Stability against breakup of charges (+2, +1, −1, −1, −1) of masses (2, 2, 2, 1, 1) in a plane

Five point charges move in a continuous plane, with H = Σ pᵢ²/2mᵢ + Σᵢ<ⱼ qᵢqⱼ/rᵢⱼ and ħ = 1. Particles 1 to 5 have charges +2, +1, −1, −1, −1 and masses 2, 2, 2, 1, 1. E is the bottom of the spectrum, at zero total momentum, with identical particles symmetric in space. Labels such as 13 name groups of particles. Is there a bound state, and by how much?

All bounds are rounded outwards (lower ones down, upper ones up), with T and the required −V rounded up. Percentages come from the printed numbers and, except the first trial function's, are rounded down.

By the HVZ theorem the continuum starts at the lowest breakup into two fragments. A trial energy proves binding only against lower bounds on those. A fragment with no attraction counts as 0, and a pair with attraction −g/r and ν = 1/mᵢ + 1/mⱼ has −2g²/ν. Triples are bounded below by a verified local energy (Barta) or by their pairs, and quadruples by a splitting into triples. Upper bounds come from Gaussians or from their own breakups. Rounded outwards:
13: g = 2, ν = 1, energy −8
14, 15: g = 2, ν = 1.5, energy [−5.3334, −5.3333]
23: g = 1, ν = 1, energy −2
24, 25: g = 1, ν = 1.5, energy [−1.3334, −1.3333]
123: [−8.0131, −8.0000], not shown to be below its pair 13
124, 125: [−5.3412, −5.3333], not shown to be below its pair 14
134, 135: [−10.2109, −10.1709], at least 27% below its pair 13
145: [−7.9730, −7.9380], at least 48% below its pair 14
234, 235: [−2.0249, −2.0160], at least 0.80% below its pair 23
245: [−1.4961, −1.4861], at least 11% below its pair 24
1234, 1235: [−10.8883, −10.2615]
1245: [−8.5916, −8.0355]
1345: [−11.0551, −10.5344]
2345: [−2.3429, −2.0160]

The breakups, up to symmetry, are:
fragments | their charges | energy
134 + 25 | 0, 0 | [−11.5443, −11.5042]
1345 + 2 | −1, +1 | [−11.0551, −10.5344]
1234 + 5 | +1, −1 | [−10.8883, −10.2615]
145 + 23 | 0, 0 | [−9.9730, −9.9380]
245 + 13 | −1, +1 | [−9.4961, −9.4861]
1245 + 3 | +1, −1 | [−8.5916, −8.0355]
123 + 45 | +2, −2 | [−8.0131, −8.0000]
234 + 15 | −1, +1 | [−7.3583, −7.3493]
124 + 35 | +2, −2 | [−5.3412, −5.3333]
2345 + 1 | −2, +2 | [−2.3429, −2.0160]
345 + 12 | −3, +3 | 0
The lowest is 134 + 25.

A first trial function is exp(−Σ aᵢⱼrᵢⱼ²), with a₁₃ = 6.0, a₁₄ = a₁₅ = 0.42, a₂₃ = 0.092, a₂₄ = a₂₅ = 0.27 and the rest zero. Its kinetic energy is Σaν ≈ (6.0 × 1 + 2 × 0.42 × 1.5 + 0.092 × 1 + 2 × 0.27 × 1.5) ≈ 8.16. Each ⟨1/r⟩ is √(2π/Ω), where Ω is the pair's resistance in a network of conductances aᵢⱼ: Ω₁₂ = 2.385, Ω₁₃ = 0.1647, Ω₁₄ = Ω₁₅ = 1.814, Ω₂₃ = 2.478, Ω₂₄ = Ω₂₅ = 2.333, Ω₃₄ = Ω₃₅ = 1.951, Ω₄₅ = 2.899. The potential energy is 2 × 1.623 − 2 × 6.177 − 4 × 1.861 − 1.592 − 2 × 1.641 + 2 × 1.795 + 1.472 ≈ −16.36. The total, about −8.20, is 29% short of −11.5443.

Sums of such Gaussians, symmetrized and with every aᵢⱼ locally optimized as a random search adds terms, under a growing cap on their widths, give in ball arithmetic the upper bounds U. Margins are relative, and rounded down.
Gaussians | U | margin below −11.5443 | below −11.5042 (no proof) | seconds
1 | −8.70 | −24.7% | −24.4% | 0.02
4 | −11.03 | −4.46% | −4.13% | 0.1
12 | −11.85 | 2.64% | 3.00% | 0.5
35 | −12.1517 | 5.26% | 5.62% | 1.5
100 | −12.2186 | 5.84% | 6.20% | 4.6
300 | −12.2315 | 5.95% | 6.32% | 24

U first passes −11.5443 with 12 Gaussians. The system is bound, by at least 0.687. A separate splitting of H into triples gives E ≥ −15.164, so the binding energy is at most 3.66.

In the last trial state (⟨1/r⟩ is rounded so as to raise the energy, and ⟨r⟩ is uncertified):
pairs | qᵢqⱼ | ⟨1/r⟩ | ⟨r⟩ | ⟨r⟩ of the pair alone
12 | +2 | 1.7885 | 0.820 | –
13 | −2 | 7.0013 | 0.304 | 0.250
14, 15 | −2 | 3.4507 | 0.633 | 0.375
23 | −1 | 2.2457 | 0.795 | 0.500
24, 25 | −1 | 2.3539 | 0.792 | 0.750
34, 35 | +1 | 2.4610 | 0.700 | –
45 | +1 | 1.7977 | 0.907 | –
Its potential energy is thus V ≤ −24.462, and its kinetic energy is found to be T ≤ 8.7356/m₁ + 1.4101/m₂ + 6.6429/m₃ + 1.9187/m₄ + 1.9187/m₅. For other masses the same state, best dilated, gives E ≤ −V²/(4T). That proves binding if it's below each breakup whose fragments don't have opposite charges, since a 1/r tail binds any that do. For a fragment of three or more, lighter particles keep the lower bound, and ones f times as heavy at worst multiply it by f. For example:
change | T | E ≤ | those breakups ≥ | verdict
m₁ × 0.8 | 13.324 | −11.227 | −11.545 (134 + 25) | undecided
m₁ × 1.25 | 11.359 | −13.169 | −14.097 (134 + 25) | undecided
m₂ × 0.8 | 12.408 | −12.056 | −11.442 (134 + 25) | bound
m₂ × 1.25 | 12.091 | −12.372 | −11.640 (134 + 25) | bound
m₃ × 0.8 | 13.063 | −11.451 | −11.545 (134 + 25) | undecided
m₃ × 1.25 | 11.568 | −12.931 | −14.097 (134 + 25) | undecided
m₄ × 0.8 | 12.712 | −11.768 | −11.545 (134 + 25) | bound
m₄ × 1.25 | 11.848 | −12.626 | −14.097 (134 + 25) | undecided
m₄ and m₅ × 0.8 | 13.192 | −11.340 | −11.354 (134 + 25) | undecided
m₄ and m₅ × 1.25 | 11.465 | −13.048 | −14.303 (134 + 25) | undecided
At the original masses it's enough that −V ≥ 23.767 > √(4 × 12.232 × 11.5443). The repulsions add up to at most 10.30 and can only raise thresholds, so they could all be 6.7% stronger.